Four protons and five neutrons in the 0d5/2 shell with a quadrupole force: bounds on the lowest I = 7/2, T = 1/2 level

Four protons and five neutrons occupy one j = 5/2 orbit, a finite basis of 12 states. In MeV,
H = −n₀ − 0.66 n₁ − 0.1 n₂ + 0.41 n₃ + 0.5 n₄ − 0.36 n₅,
where n_J counts the pairs of angular momentum J = 0, …, 5 (isospin 1 for even J, 0 for odd). The pair energies are those of a pure quadrupole–quadrupole attraction, rounded. Bound E, the lowest of the two levels with total spin I = 7/2 and isospin T = 1/2.

After allowing for any numerical error, bounds are rounded outwards (lower ones down, upper ones up). Gaps and percentages come from the printed numbers.

⟨H⟩ depends only on the mean n_J ≥ 0, so minimizing it under any conditions that every state obeys bounds E from below. There are 9·8/2 = 36 pairs, so E ≥ 36·(−1) = −36. Written as a sum over pairs, T² fixes Y = n₀ + n₂ + n₄ at T(T + 1)/2 + 3·9·7/8 = 24. Likewise I² fixes X = 2 n₁ + 6 n₂ + 12 n₃ + 20 n₄ + 30 n₅ at I(I + 1) + 9·7·j(j + 1) = 63/4 + 2205/4 = 567. These sum rules give −12.795, at n₀ = 273/20, n₄ = 207/20 and n₅ = 12.

The square of the rank-k multipole operator (k = 2, …, 5) can't be negative. Recoupled into pairs, it is G_k = 9 + 2 Σ R_k(J) n_J ≥ 0, with R_k(J) = −6(−1)^J{5/2 5/2 J; 5/2 5/2 k} (a 6j symbol). The isovector one (k ≥ 1) is G′_k = 27 + 2 (Σ_(J even) − 3 Σ_(J odd)) R_k(J) n_J ≥ 0. The three holes form pairs too. In a channel of w = 2J + 1 (singlet) or 3(2J + 1) (triplet) states, reordering the operators counts h_J = n_J + w(1 − 2·9/12) ≥ 0 of them, so n₀ ≥ 3/2, n₁ ≥ 3/2, n₂ ≥ 15/2, n₃ ≥ 7/2, n₄ ≥ 27/2 and n₅ ≥ 11/2. The SO(5) quasi-spin Casimir gives n₀ = [(9 − v)(9 − v)/4 + t(t + 1) − 3/4]/6 at seniority v and reduced isospin t. State counting allows (v, t) = (3, 1/2), so n₀ = 3/2.

Of these 16 inequalities the minimum violates ten. Each step imposes the violated one that raises the bound most. Only the closest runners-up are named, and bounds come from the unrounded minima.
1. G₅ = 9 − (462 n₀ − 330 n₁ + 165 n₂ − 55 n₃ + 11 n₄ − n₅)/231 is −18.7 there. Imposing G₅ ≥ 0 gives E ≥ −4.682, at n₀ = 411/56, n₁ ≈ 4.51, n₄ = 933/56 and n₅ ≈ 7.49. In its place, n₀ ≤ 3/2 would give −4.985, n₃ ≥ 7/2 would give −5.375 and G′₁ (which was −49) would give −5.937.
2. Imposing n₃ ≥ 7/2 gives E ≥ −0.279, at n₀ = 183/28, n₁ ≈ 2.83, n₃ = 7/2, n₄ = 489/28 and n₅ ≈ 5.67. In its place, G′₂ (which was −8.8) would give −2.373, n₀ ≤ 3/2 would give −2.834 and G₃ (which was −22) would give −3.340.
3. Imposing n₀ ≤ 3/2 gives E ≥ 1.315, at n₀ = 3/2, n₁ ≈ 1.01, n₂ = 141/13, n₃ = 7/2, n₄ = 303/26 and n₅ = 682/91. In its place, n₂ ≥ 15/2 would give 0.823.
4. Imposing n₄ ≥ 27/2 gives E ≥ 2.146, at n₀ = 3/2, n₁ = 27/14, n₂ = 9, n₃ = 7/2, n₄ = 27/2 and n₅ = 46/7. In its place, G′₁ (which was −7.1) would give 1.814.
Now all 16 hold, and G₅ is no longer tight. The linear program's multipliers give a certificate, in which no term after the first is negative in this sector. Using Σ n_J = 36,
H = 601/280 + (337/350) h₃ + (117/140) (3/2 − n₀) + (9/20) h₄ + (181/350) (Y − 24) + (3/280) (X − 567) ≥ 601/280.
Leaving out one group at a time, the linear program falls to 0.862 without the hole pairs and to 0.892 without seniority, and can spare the G′_k, the even-rank G_k or the odd-rank G_k.

Trial states in this sector bound E from above. The best I = 7/2, T = 1/2 vector in 6 determinants (10 ms), with n_J ≈ 1.50, 2.00, 8.78, 3.55, 13.72, 6.44, gives E ≤ 2.297. (A state of greatest G₂ does as well, to three decimals.) The best vector's excess of 0.151 MeV over 2.146 comes from the certificate's terms (multiplier times value in the unrounded state), led by (9/20)·0.217 for h₄ (65%) and (337/350)·0.0547 for h₃ (35%).

For O of the form a†a†a† (T1) or a†a†a (T2), the three-body terms of O†O + OO† ≥ 0 cancel, which leaves 25 matrix conditions on the n_J, of size ≤ 6. Step 4 satisfies them all, so they gain nothing.
conditions | E ≥ | gap | time
sum rules | −12.795 | 1006% | <1 ms
linear program | 2.146 | 10% | 2 ms
+ T1 | 2.146 | 10% | 20 ms
+ T2 | 2.146 | 10% | 40 ms
Gaps to the upper bound are shares of the 1.5 MeV spread of the pair energies. So 2.146 ≤ E ≤ 2.297 MeV.

Nearby spins have these numbers of levels, two lower bounds and upper bound.
I | levels | linear program | + T1, T2 | E ≤
1/2 | 1 | 1.98 | 1.98 | 3.44
3/2 | 1 | 2.01 | 2.01 | 2.79
5/2 | 2 | 1.09 | 1.09 | 1.33
7/2 | 2 | 2.14 | 2.14 | 2.30
9/2 | 1 | 2.24 | 2.27 | 2.79
11/2 | 1 | 2.61 | 2.65 | 3.74
13/2 | 1 | 3.17 | 3.17 | 3.18
The lowest T = 1/2 level lies at or below 1.33. Run on all 7 possible spins, the linear program proves that it has I = 5/2, the least bound among the rest being 1.98 at I = 1/2.